Weighted clusters for the SU(4) Heisenberg model on the bilayer breathing kagome lattice, J = (0.3, 0.8, 1)

SU(4) spins, each with four colours, sit on the infinite bilayer breathing kagome lattice. Its 2D cell has six sites (A1 to A6), and A2(1,−1) is A2 shifted by (1,−1) cells. Each cell's 15 bonds form three symmetry classes:
class 1, J₁ = 0.3: A1–A2, A1–A3, A2–A3, A4–A5, A4–A6, A5–A6 (in a layer, making triangles)
class 2, J₂ = 0.8: A1–A2(1,−1), A1–A3(0,−1), A2–A3(−1,0), A4–A5(0,−1), A4–A6(1,−1), A5–A6(1,0) (in a layer, making triangles)
class 3, J₃ = 1: A1–A4, A2–A6, A3–A5 (rungs, making dimers)
H = Σ J Pᵢⱼ counts each bond once. Pᵢⱼ swaps two sites' colours. Bound the ground-state energy per site, e.

Bounds are rounded outwards (lower ones down, upper ones up). Unless stated otherwise, gaps and percentages come from the printed numbers.

Let p₁, p₂, p₃ be the means of ⟨P⟩ over each class. Then e = 0.3 p₁ + 0.8 p₂ + 0.5 p₃. The contents of Young diagrams with at most four rows show p₂ ≥ −1 on a bond, p₃ ≥ −1 on a bond and p₁ + 2p₂ + p₃ ≥ −3 on a four-arm star (A1, A2, A4, A3(0,−1), A2(1,−1)). Multiplying by 0.2, 0.2 and 0.3 and summing gives e ≥ −1.3000.

Any state bounds e from above. These repeat a unit along the given cell vectors, perhaps with commuting or disjoint gates on top, so that interval arithmetic can evaluate them on the infinite lattice.
optimized unit | repeated by | e ≤
six unentangled spins | (1,0) (0,1) | 10⁻⁶
two 6-site clusters | (1,0) (1,−2) | −0.8003
two 6-site clusters joined by four 2-site gates | (1,0) (1,−2) | −0.8011

For Anderson's cluster bound, spread one cell's total couplings, 1.8 for p₁, 4.8 for p₂ and 3 for p₃, over the matching terms in a cluster, to make an operator W. Averaged over its symmetry copies, ⟨W⟩ = 6e in the ground state, so e ≥ λ/6 for its lowest eigenvalue λ. The weights can be tuned, and other terms added with weights that cancel over equivalent places, since neither changes that average. These are three of 16 clusters tried with tuned weights, each the best trade-off of bound and simplicity in its size range, except II, picked as a weaker contrast:
I, A1 with its five neighbours and two further sites: A1, A4, A2, A3, A3(0,−1), A2(1,−1), A5(0,−1), A6(1,−1)
II, a square with four of its ten neighbours: A1, A4, A5(0,−1), A3(0,−1), A3, A5, A1(0,−1), A4(0,−1)
III, a class-2 bond with its seven neighbours and one further site: A1, A2(1,−1), A3(0,−1), A5(0,−1), A4, A6(1,−1), A3, A3(1,−1), A2, A1(1,−1)

The table has certified lower bounds on e, with the number of free weights in brackets. The gap is from a row's best bound to the best trial state's energy, relative to 1.2011, that state's depth below the infinite-temperature energy 0.4.
cluster | sites | bonds by class | equal weights | tuned weights | added pair terms | added three-site terms | gap | seconds
I | 8 | 3+6+3 | −1.0923 | −0.9577 (5) | −0.9449 (7) | −0.9438 (16) | 12% | 0.9
II | 8 | 4+2+4 | −1.2713 | −1.2683 (1) | none free | −1.2683 (2) | 39% | 0.3
III | 10 | 6+6+3 | −1.0071 | −0.9159 (6) | −0.9078 (13) | not run | 8.9% | 5
On III, tuned weights close 44% of the gap from −1.0071 and added pair terms 3.9%.

Number the sites of III from 1 to 10. Each row's terms share its weight evenly.
for | terms | equal weight | mean in a ground state of that W | tuned weight
p₁ | 1–7, 2–8 | 0.6 | −0.346 | 0.88
p₁ | 1–9, 2–10 | 0.6 | −0.346 | 0.88
p₁ | 7–9, 8–10 | 0.6 | −1.000 | 0.04
p₂ | 1–2 | 0.8 | −0.572 | 1.7
p₂ | 1–3, 2–3 | 1.6 | −0.733 | 2.12
p₂ | 4–5, 4–6 | 1.6 | −0.821 | 0.42
p₂ | 5–6 | 0.8 | −0.648 | 0.56
p₃ | 1–5, 2–6 | 2 | −0.473 | 2.3
p₃ | 3–4 | 1 | −0.617 | 0.7
Equal weights let p₂ be −0.821 on 4–5 but −0.572 on the equivalent 1–2. Tuning gives these two terms the weights 0.21 and 1.7, and both means become −0.711 in a mixture of the tuned W's lowest states. For the Young diagrams [3,3,2,2], [4,2,2,2], [5,2,2,1], [3,3,3,1], [4,3,2,1], W's lowest levels are −5.4970, −5.4944, −5.4490, −5.4272, −5.4106, and no other sector goes below the least of them. With these rounded weights, interval Cholesky factorization proves W ≥ −5.4971, so e ≥ −0.9162. The table's −0.9159 comes from a separate certificate, with the weights tuned to seven decimals.

That optimum still tells apart operators that the lattice makes equivalent. Added terms equalize the sets (a), (b) and (c) in turn, each the best of up to four tried, using four of the seven further free weights.
set | added terms | mean just before its turn | weight
(a) | P on 1–4, 2–4 | 0.258 | 0.25
(a) | P on 1–6, 2–5 | 0.126 | 0.04
(a) | P on 3–5, 3–6 | 0.173 | −0.29
(b) | P on 1–8, 2–7 | 0.181 | 0.16
(b) | P on 3–9, 3–10 | 0.016 | −0.16
(c) | P on 1–10, 2–9 | 0.204 | 0.16
(c) | P on 3–7, 3–8 | −0.013 | −0.16
The nine earlier weights are now 0.88, 0.89, 0.03, 1.74, 1.92, 0.6, 0.54, 2.53, 0.47. With this rounding, W ≥ −5.4525, so e ≥ −0.9088, a gain of 0.0074. With unrounded weights, the three steps bring 39%, 19% and 42% of the gain. The table's −0.9078 comes from a separate certificate, with all 13 free weights tuned to seven decimals.

The best lower bound is the table's entry for III with added pair terms, whose certificate isn't printed. So −0.9078 ≤ e ≤ −0.8011, which is 0.8011 to 0.9078 below the unentangled state's 0.
uncertified mean | optimum of cluster III | best trial state | difference × coefficient in e
p₁ | −0.2625 | 0.2330 | 0.1487
p₂ | −0.7027 | −0.7892 | −0.0692
p₃ | −0.5336 | −0.4794 | 0.0271
The last column adds up to 0.1066, which differs from cluster III's gap of 0.1067 owing to rounding.

Retuning cluster I, without added terms, at other values of J₂ gives these bounds, beside its uncertified means:
J₂ | e ≥ | p₁ | p₂ | p₃
0.2 | −0.7634 | −0.97 | 0.11 | −0.99
0.4 | −0.7633 | −0.80 | −0.13 | −0.94
0.6 | −0.8233 | −0.54 | −0.48 | −0.75
1 | −1.1249 | −0.37 | −0.87 | −0.28
1.2 | −1.3038 | −0.37 | −0.91 | −0.19
1.6 | −1.6783 | −0.35 | −0.95 | −0.10
Used as a trial state at another J₂, the original ground state has energy e + (p₂)(J₂ − 0.8), which can't be below that row's bound. Since e ≤ −0.8011, J₂ = 0.4 gives p₂ ≤ (−0.7633 + 0.8011)/(−0.4) ≤ −0.094.